A triangle in the magnetic field B = 2.5

The vertices are (0, 0), (4, 1) and (1, 4). Bound the lowest eigenvalue λ₁ of the continuum (−i∇ − A)², with curl A = B and hard walls.

Bounds, including that on |A|, are rounded outwards (lower ones down, upper ones up). Percentages come from the printed bounds.

The flux is 2.5×7.5/2π = 2.98 quanta. Take A = B(−0.5y + 0.8, 0.5x − 0.8).

corner | A/B | squared
(0, 0) | (0.8, −0.8) | 1.28
(4, 1) | (0.3, 1.2) | 1.53
(1, 4) | (−1.2, −0.3) | 1.53

So |A| ≤ 1.24B, and by the triangle inequality no √λₙ moves faster than 1.24 per unit of B. If the bound so carried for level n exceeds Ritz value n − 1, Lehmann–Goerisch restores tight lower bounds below n. Each step thus spends at least one level. At B = 0, where Lehmann–Goerisch starts the chain from Liu's bound on a higher level, 3.0402 ≤ λ₁ ≤ 3.0403. Each row carries one bound to the next field, checks it against the Ritz value below it, and encloses λ₁ there.

at the old B | new B | carried bound | Ritz | λ₁
λ₂₇ ≥ 57.73 | 0.24 | (√57.73 − 0.2976)² ≥ 53.29 | λ₂₆ ≤ 52.90 | 3.046 to 3.047
λ₂₅ ≥ 52.45 | 0.34 | (√52.45 − 0.124)² ≥ 50.66 | λ₂₄ ≤ 50.17 | 3.052 to 3.053
λ₂₃ ≥ 49.38 | 0.38 | (√49.38 − 0.0496)² ≥ 48.68 | λ₂₂ ≤ 48.24 | 3.055 to 3.056
λ₂₂ ≥ 48.08 | 0.56 | (√48.08 − 0.2232)² ≥ 45.03 | λ₂₁ ≤ 44.78 | 3.072 to 3.073
λ₂₁ ≥ 44.66 | 0.7 | (√44.66 − 0.1736)² ≥ 42.36 | λ₂₀ ≤ 41.97 | 3.090 to 3.091
λ₂₀ ≥ 41.90 | 0.8 | (√41.90 − 0.124)² ≥ 40.31 | λ₁₉ ≤ 39.84 | 3.106 to 3.107
λ₁₈ ≥ 39.09 | 0.84 | (√39.09 − 0.0496)² ≥ 38.47 | λ₁₇ ≤ 38.04 | 3.112 to 3.113
λ₁₆ ≥ 37.20 | 1.1 | (√37.20 − 0.3224)² ≥ 33.37 | λ₁₅ ≤ 33.17 | 3.164 to 3.165
λ₁₅ ≥ 33.14 | 1.38 | (√33.14 − 0.3472)² ≥ 29.26 | λ₁₄ ≤ 29.08 | 3.235 to 3.236
λ₁₁ ≥ 27.63 | 1.72 | (√27.63 − 0.4216)² ≥ 23.37 | λ₁₀ ≤ 23.23 | 3.341 to 3.342
λ₁₀ ≥ 23.21 | 2 | (√23.21 − 0.3472)² ≥ 19.98 | λ₉ ≤ 19.78 | 3.445 to 3.446
λ₉ ≥ 19.77 | 2.04 | (√19.77 − 0.0496)² ≥ 19.33 | λ₈ ≤ 19.09 | 3.462 to 3.463
λ₇ ≥ 18.91 | 2.42 | (√18.91 − 0.4712)² ≥ 15.03 | λ₆ ≤ 14.85 | 3.628 to 3.629
λ₆ ≥ 14.84 | 2.5 | (√14.84 − 0.0992)² ≥ 14.08 | λ₅ ≤ 12.34 | 3.66708 to 3.66709

After 14 steps with 841 quintic functions (4.4 s), 3.66708 ≤ λ₁ ≤ 3.66709, a width of 0.0016% of the magnetic shift, which is about 3.66709 − 3.0402 = 0.62689. Also 5.953 ≤ λ₂ ≤ 5.954 and 8.350 ≤ λ₃ ≤ 8.351. The Landau bound λ₁ ≥ B reaches 68% of λ₁, and the diamagnetic bound, which is the field-free 3.0402, reaches 83%. Uncertified, the field-free state has the position covariance C ≈ [0.228, −0.004; −0.004, 0.228], so its shift B² det C/tr C ≈ 0.712 in the best linear gauge is 1.14 times the true one.